The spin of six strongly repelling electrons on a seven-site cluster with 16 bonds

The seven sites have one orbital each, and the 16 bonds are 1–2–…–7, 1–3, 1–4, 1–5, 1–6, 1–7, 2–7, 3–6, 3–7, 4–6 and 4–7. The Hamiltonian is H = −t Σ hᵢⱼ + U Σ nᵢ↑nᵢ↓, where hᵢⱼ = Σσ (c†ᵢσ cⱼσ + h.c.) hops along a bond. Here t = 1, so energies are in units of t.

This finite Hubbard model holds six electrons, and E(S) is its lowest energy with total spin S. Which spin does the ground state have at large U, and from which U on can that be proved?

Each U that suffices for the proof is rounded up, as are bounds marked ≤. Ratios come from the printed numbers.

The one-electron levels are −4.7664, −1, 0.2828, 1 (twice), 1.4836 and 2. The fully polarized state fills the lowest six, for an energy of −2.0000 at any U. There is one hole, and the product of the matrix elements −t is negative around the loop through sites 1, 2 and 3, so Nagaoka's sign condition fails. Let T be the hopping, P project on states with no doubly occupied site, and Q = 1 − P. At U = ∞ only PTP is left.

S | multiplets in P | in Q | lowest of T | lowest of PTP
0 | 35 | 455 | −10.9672 | −2.763724
1 | 63 | 525 | −10.2500 | −2.755405
2 | 35 | 105 | −8.2500 | −2.705113
3 | 7 | 0 | −2.0000 | −2.000000

The singlet wins at U = ∞, and since that state feels no repulsion, its energy E* ≈ −2.763724 is an upper bound at every U. For another spin, let γ be the height of PTP above E*, and κ the depth of T below E*, so that Q(H − E*)Q ≥ U − κ. With B = QTP, the Schur complement shows that this spin lies above E* once U > κ + ‖B(PTP − E*)⁻¹B†‖, and more crudely once U > κ + ‖B‖²/γ. For S = 1 the crude value is about 7.4863 + 26.41/0.008319. Keeping all of QHQ gives the exact U at which the spin passes E*. Each value is rounded up and verified (0.2 s in all), and covers every larger U. S = 3 has no states in Q, and stays above E*.

S | κ | γ | ‖B‖² | U that suffices: crude | with the resolvent | with all of QHQ
1 | 7.4863 | 0.008319 | 26.41 | 3183 | 2963 | 2954
2 | 5.4863 | 0.058611 | 19.15 | 333 | 324 | 318

So the ground state is a singlet for every U ≥ 2954. The crude test asks for 1.08 times that, and the resolvent for 1.00 times. The singlet's own energy is lower at finite U, and an upper bound found at one U holds for all smaller U. Using it in place of E* extends the proof a step at a time.

from U | E(0) ≤ | first other spin to reach it | proved down to U
2954 | −2.7728 | 1 | 1413
1413 | −2.7827 | 1 | 900
900 | −2.7935 | 1 | 645
645 | −2.8053 | 1 | 492
492 | −2.8183 | 1 | 390
390 | −2.8325 | 1 | 318
318 | −2.8480 | 1 | 265
265 | −2.8648 | 1 | 224

Together these prove S = 0 for all U ≥ 224, where we stop. Uncertified values of E(S) − E*, for the spins that depend on U, are:

U | S = 0 | S = 1 | S = 2
10 | −2.294 | −2.110 | −1.646
20 | −1.256 | −1.146 | −0.841
50 | −0.526 | −0.473 | −0.309
100 | −0.266 | −0.235 | −0.126
200 | −0.134 | −0.114 | −0.034
500 | −0.054 | −0.041 | 0.021
1000 | −0.027 | −0.016 | 0.040

Other electron numbers N < 7 go the same way.

N | E* | other S | κ | γ | ‖B‖² | U with the resolvent | with all of QHQ
2 | −7.7999 (S = 0) | 1 | −2.0335 | 2.0335 | 0.00 | 0 | 0
3 | −7.9499 (S = 1/2) | 3/2 | −2.4663 | 2.4663 | 0.00 | 0 | 0
4 | −7.1256 (S = 0) | 1 | 3.1244 | 0.2425 | 22.45 | 93.7 | 85.9
4 | the same | 2 | −2.6420 | 2.6420 | 0.00 | 0 | 0
5 | −5.1493 (S = 1/2) | 3/2 | 4.1007 | 0.2897 | 21.72 | 76.5 | 69.8
5 | the same | 5/2 | −1.6657 | 1.6657 | 0.00 | 0 | 0